Which excitation classes a density-matrix bound needs: NHO₂, (10e, 9o)

The model geometry is planar C2v, with these bond lengths in Å: each N–O 1.20; N–H 1.05. Angle: O1–N–O2 129°. H is the Coulomb Hamiltonian of 10 electrons in the 9 natural orbitals of a ¹A₁ CASSCF/cc-pVDZ solution, with 7 inner orbitals (4 a₁, 3 b₂) kept full. This finite model is defined by its integrals in double precision, and its lower bounds say nothing about the continuum.

Orbitals (C2v labels; main atomic weights):
1 (a₁): σ(N–O, N–H); N 2s 50%, O 2p 33%
2 (b₁): π(N–O); N 2p 57%, O 2p 43%
3 (a₁): σ(N–H); N 2p 49%, H 1s 24%
4 (b₂): σ(N–O); O 2p 60%, N 2p 38%
5 (a₂): nonbonding π; O 2p 99%
6 (b₁): π*(N–O); O 2p 56%, N 2p 43%
7 (a₁): σ*(N–O); O 2p 39%, N 2s 38%
8 (b₂): σ*(N–O); N 2p 44%, O 2p 35%
9 (a₁): σ*(N–H); H 1s 54%, N 2p 28%

The determinant Φ with occupations |222220000⟩ lies at −204.6329 hartree. E is H's lowest singlet eigenvalue, in millihartree (mEh) from there, and −E will be called the correlation energy. If operators are sorted by whether each index is filled or empty in Φ, which classes tighten the lower bound?

Energy bounds are rounded outwards (lower ones down, upper ones up). The gaps and percentages that follow come from the printed numbers.

⟨H⟩ is linear in the one- and two-electron density matrices (the moments), so its minimum under conditions that every state obeys is a lower bound, here certified in interval arithmetic. The minimizing moments are called the optimum. With annihilators a, occupations n = a†a and their total N, ⟨B†B⟩ ≥ 0 for any linear combination B of monomials aa (D), a†a† (Q) or a†a (G). For aaa (T1) or a†aa (T2), the three-electron terms cancel in ⟨B†B + BB†⟩ ≥ 0. The moments are spin-invariant, and obey the sum rules ⟨X(N − 10)⟩ = ⟨XS_z⟩ = 0 for X = 1 or a†a.

Full CI (1,380 ¹A₁ functions) gives a state Ψ with the leading weights |222220000⟩ 0.909, |222202000⟩ 0.034, |222111100⟩ 0.0086, |212121010⟩ 0.0060, |202222000⟩ 0.0051, |220220002⟩ 0.0041 and occupations 1.983, 1.973, 1.973, 1.969, 1.914, 0.113, 0.032, 0.023, 0.021. Ψ proves E ≤ −173.602 and is numerically exact, so a lower bound's gap to that is its own slack. DQG gives E ≥ −198.3 in 0.2 s, a gap of 24.698 mEh, or 14% of the correlation energy.

Write o for an annihilator on the filled orbitals 1, 2, 3, 4 and 5, and v for one on the empty 6, 7, 8 and 9. The column Φ has ⟨B†B⟩, or ⟨B†B + BB†⟩, in Φ for a monomial B on distinct spin orbitals. Moments are uncertified. Barring one class of monomials from the B of DQG gives:
class | monomials | Φ | E ≥ without it | factor on the gap
oo (D) | C(10,2) = 45 | 1 | −201.4 | ×1.13
ov (D) | 10×8 = 80 | 0 | −199.2 | ×1.04
vv (D) | C(8,2) = 28 | 0 | −201.4 | ×1.13
o†o† (Q) | C(10,2) = 45 | 0 | −210.8 | ×1.51
o†v† (Q) | 10×8 = 80 | 0 | −205.0 | ×1.27
v†v† (Q) | C(8,2) = 28 | 1 | −210.1 | ×1.48
o†o (G) | 10×10 = 100 | 0 | −349.8 | ×7.13
o†v (G) | 10×8 = 80 | 0 | −826 | ×26.4
v†o (G) | 8×10 = 80 | 1 | −795 | ×25.2
v†v (G) | 8×8 = 64 | 0 | −339.6 | ×6.72

Without vv, the optimum violates D, for example on orbitals 1 [σ(N–O, N–H)], 4 [σ(N–O)] and 8 [σ*(N–O)]. Take B₁ = a₁↓a₁↑, B₂ = a₄↓a₄↑ and B₃ = a₈↓a₈↑.
rounded mean of | Ψ | optimum
B₁†B₁ = n₁↑n₁↓ | 0.985 | 0.986
B₂†B₂ = n₄↑n₄↓ | 0.973 | 0.975
B₃†B₃ = n₈↑n₈↓ | 0.003 | 0.003
B₁†B₂ = a†₁↑a†₁↓a₄↓a₄↑ | 0.002 | 0.005
B₁†B₃ = a†₁↑a†₁↓a₈↓a₈↑ | −0.017 | −0.062
B₂†B₃ = a†₄↑a†₄↓a₈↓a₈↑ | −0.048 | −0.068
For B = B₁ + B₂ + 11B₃, the last column gives ⟨B†B⟩ = 0.986 + 0.975 + 121×0.003 + 2×0.005 − 22×0.062 − 22×0.068 = −0.526, against 0.895 in Ψ.

Without o†o†, the optimum violates Q, for example on orbitals 2 [π(N–O)], 5 [nonbonding π] and 6 [π*(N–O)]. Take B₁ = a†₆↑a†₆↓, B₂ = a†₅↑a†₅↓ and B₃ = a†₂↑a†₂↓.
rounded mean of | Ψ | optimum
B₁†B₁ = (1−n₆↑)(1−n₆↓) = 1 − n₆↑ − n₆↓ + n₆↑n₆↓ | 0.931 | 0.905
B₂†B₂ = (1−n₅↑)(1−n₅↓) = 1 − n₅↑ − n₅↓ + n₅↑n₅↓ | 0.036 | 0.037
B₃†B₃ = (1−n₂↑)(1−n₂↓) = 1 − n₂↑ − n₂↓ + n₂↑n₂↓ | 0.006 | 0.009
B₁†B₂ = a₆↓a₆↑a†₅↑a†₅↓ = a†₅↑a†₅↓a₆↓a₆↑ | −0.181 | −0.213
B₁†B₃ = a₆↓a₆↑a†₂↑a†₂↓ = a†₂↑a†₂↓a₆↓a₆↑ | −0.071 | −0.114
B₂†B₃ = a₅↓a₅↑a†₂↑a†₂↓ = a†₂↑a†₂↓a₅↓a₅↑ | 0.014 | −0.025
For B = B₁ + 2B₂ + 2B₃, the last column gives ⟨B†B⟩ = 0.905 + 4×0.037 + 4×0.009 − 4×0.213 − 4×0.114 − 8×0.025 = −0.419, against 0.203 in Ψ.

Without o†v, the optimum violates G, for example on orbitals 2 [π(N–O)], 4 [σ(N–O)], 6 [π*(N–O)] and 8 [σ*(N–O)]. Take B₁ = a†₆↓a₂↓, B₂ = a†₂↑a₆↑ and B₃ = a†₄↑a₈↑.
rounded mean of | Ψ | optimum
B₁†B₁ = n₂↓(1−n₆↓) = n₂↓ − n₂↓n₆↓ | 0.943 | 0.852
B₂†B₂ = (1−n₂↑)n₆↑ = n₆↑ − n₂↑n₆↑ | 0.012 | 0.076
B₃†B₃ = (1−n₄↑)n₈↑ = n₈↑ − n₄↑n₈↑ | 0.008 | 0.075
B₁†B₂ = a†₂↓a₆↓a†₂↑a₆↑ = a†₂↑a†₂↓a₆↓a₆↑ | −0.071 | −0.240
B₁†B₃ = a†₂↓a₆↓a†₄↑a₈↑ = a†₂↓a†₄↑a₈↑a₆↓ | 0.043 | 0.233
B₂†B₃ = a†₆↑a₂↑a†₄↑a₈↑ = −a†₄↑a†₆↑a₈↑a₂↑ | −0.008 | 0.000
For B = B₁ + 2B₂ − 2B₃, the last column gives ⟨B†B⟩ = 0.852 + 4×0.076 + 4×0.075 − 4×0.240 − 4×0.233 − 8×0.000 = −0.436, against 0.631 in Ψ.

Now add one three-index class to DQG. An eigenvalue is the least value of a condition's mean square over B with coefficients of norm 1, here at the DQG optimum (– if above −10⁻⁵).
class | monomials | Φ | eigenvalue | E ≥ | gap closed
ooo (T1) | C(10,3) = 120 | 1 | – | −198.3 | 0%
oov (T1) | C(10,2)×8 = 360 | 0 | −0.0064 | −192.70 | 23%
ovv (T1) | 10×C(8,2) = 280 | 0 | −0.0048 | −195.1 | 13%
vvv (T1) | C(8,3) = 56 | 1 | – | −198.3 | 0%
o†oo (T2) | 10×C(10,2) = 450 | 0 | −0.0022 | −198.1 | 0.8%
o†ov (T2) | 10×10×8 = 800 | 0 | −0.0056 | −192.30 | 24%
o†vv (T2) | 10×C(8,2) = 280 | 1 | – | −198.3 | 0%
v†oo (T2) | 8×C(10,2) = 360 | 1 | – | −198.3 | 0%
v†ov (T2) | 8×10×8 = 640 | 0 | −0.0045 | −194.1 | 17%
v†vv (T2) | 8×C(8,2) = 224 | 0 | −0.00046 | −198.3 | 0%

Within o†ov, the DQG optimum violates T2, for example on orbitals 2 [π(N–O)], 5 [nonbonding π] and 6 [π*(N–O)]. Take B₁ = a†₂↓a₆↑a₂↑ and B₂ = a†₅↓a₆↑a₅↑ (braces are anticommutators).
rounded mean of | Ψ | DQG
{B₁†, B₁} = n₂↑(1−n₂↓)n₆↑ + (1−n₂↑)n₂↓(1−n₆↑) = n₂↓ − n₂↑n₂↓ + n₂↑n₆↑ − n₂↓n₆↑ | 0.0020 | 0.0022
{B₂†, B₂} = n₅↑(1−n₅↓)n₆↑ + (1−n₅↑)n₅↓(1−n₆↑) | 0.0009 | 0.0012
{B₁†, B₂} = [n₆↑ + (1−n₆↑)]a†₂↑a†₅↓a₅↑a₂↓ = a†₂↑a†₅↓a₅↑a₂↓ | −0.0006 | −0.0030
In the last column the cross term's size exceeds the Cauchy–Schwarz limit √(0.0022×0.0012) = 0.0016. For B = B₁ + B₂, ⟨B†B + BB†⟩ = 0.0022 + 0.0012 − 2×0.0030 = −0.0026, against 0.0017 in Ψ. Alone, this 2×2 block gains next to nothing.

Two classes in the same B also bring their cross terms. The best six of the 21 pairs within T1 or T2:
pair | their separate shares | E ≥ | gap closed
o†oo with v†ov | 0.8% and 17% | −186.76 | 47%
o†ov with v†vv | 24% and 0% | −187.49 | 44%
o†ov with v†oo | 24% and 0% | −188.16 | 41%
o†ov with v†ov | 24% and 17% | −188.42 | 40%
oov with ovv | 23% and 13% | −188.63 | 39%
oov with vvv | 23% and 0% | −190.14 | 33%

Across o†oo and v†ov, the DQG optimum violates T2, for example on orbitals 3 [σ(N–H)], 4 [σ(N–O)], 5 [nonbonding π], 6 [π*(N–O)] and 7 [σ*(N–O)]. Take B₁ = a†₅↓a₄↑a₃↓ and B₂ = a†₆↓a₇↑a₃↓.
rounded mean of | Ψ | DQG
{B₁†, B₁} = n₃↓n₄↑(1−n₅↓) + (1−n₃↓)(1−n₄↑)n₅↓ = n₅↓ + n₃↓n₄↑ − n₃↓n₅↓ − n₄↑n₅↓ | 0.0403 | 0.0454
{B₂†, B₂} = n₃↓(1−n₆↓)n₇↑ + (1−n₃↓)n₆↓(1−n₇↑) | 0.0092 | 0.0013
{B₁†, B₂} = [n₃↓ + (1−n₃↓)]a†₄↑a†₆↓a₇↑a₅↓ = a†₄↑a†₆↓a₇↑a₅↓ | −0.0098 | −0.0124
In the last column the cross term's size exceeds the Cauchy–Schwarz limit √(0.0454×0.0013) = 0.0077. For B = B₁ + 3B₂, ⟨B†B + BB†⟩ = 0.0454 + 9×0.0013 − 6×0.0124 = −0.0173, against 0.0643 in Ψ. Alone, this 2×2 block gains next to nothing.

Across o†ov and v†vv, the DQG optimum violates T2, for example on orbitals 2 [π(N–O)], 4 [σ(N–O)], 5 [nonbonding π], 6 [π*(N–O)] and 7, 8 [σ*(N–O)]. Take B₁ = a†₆↓a₈↑a₇↑, B₂ = a†₂↓a₇↑a₄↑ and B₃ = a†₅↓a₈↑a₄↑.
rounded mean of | Ψ | DQG
{B₁†, B₁} = (1−n₆↓)n₇↑n₈↑ + n₆↓(1−n₇↑)(1−n₈↑) = n₆↓ − n₆↓n₇↑ − n₆↓n₈↑ + n₇↑n₈↑ | 0.0465 | 0.0512
{B₂†, B₂} = (1−n₂↓)n₄↑n₇↑ + n₂↓(1−n₄↑)(1−n₇↑) | 0.0082 | 0.0085
{B₃†, B₃} = n₄↑(1−n₅↓)n₈↑ + (1−n₄↑)n₅↓(1−n₈↑) | 0.0056 | 0.0025
{B₁†, B₂} = −[n₇↑ + (1−n₇↑)]a†₂↓a†₈↑a₆↓a₄↑ = −a†₂↓a†₈↑a₆↓a₄↑ | −0.0058 | −0.0080
{B₁†, B₃} = [n₈↑ + (1−n₈↑)]a†₅↓a†₇↑a₆↓a₄↑ = a†₅↓a†₇↑a₆↓a₄↑ | −0.0098 | −0.0124
{B₂†, B₃} = −[n₄↑ + (1−n₄↑)]a†₅↓a†₇↑a₈↑a₂↓ = −a†₅↓a†₇↑a₈↑a₂↓ | −0.0016 | −0.0030
For B = B₁ + B₂ + 3B₃, the last column gives ⟨B†B + BB†⟩ = 0.0512 + 0.0085 + 9×0.0025 − 2×0.0080 − 6×0.0124 − 6×0.0030 = −0.0262, against 0.0251 in Ψ. Alone, this 3×3 block gives E ≥ −198.1, closing 0.8% of the gap.

From the best pair, classes are added according to the eigenvalue that they expose at the last optimum.
added | eigenvalue | spin-adapted operators | E ≥ | gap over −E | DQG gap closed | seconds
o†oo, v†ov | −0.0076 | 415 | −186.76 | 7.6% | 47% | 0.5
o†vv | −0.0061 | 525 | −182.12 | 4.9% | 66% | 0.7
o†ov | −0.0025 | 825 | −178.19 | 2.6% | 81% | 1.6
v†oo | −0.0012 | 965 | −176.98 | 1.9% | 86% | 2.2
v†vv | −0.00046 | 1053 | −174.609 | 0.58% | 96% | 2.9
ooo, oov, ovv, vvv | not calculated | 1377 | −174.609 | 0.58% | 96% | 3.1

With 30% of the operators, o†oo and v†ov bring 49% of what all of T1 and T2 bring.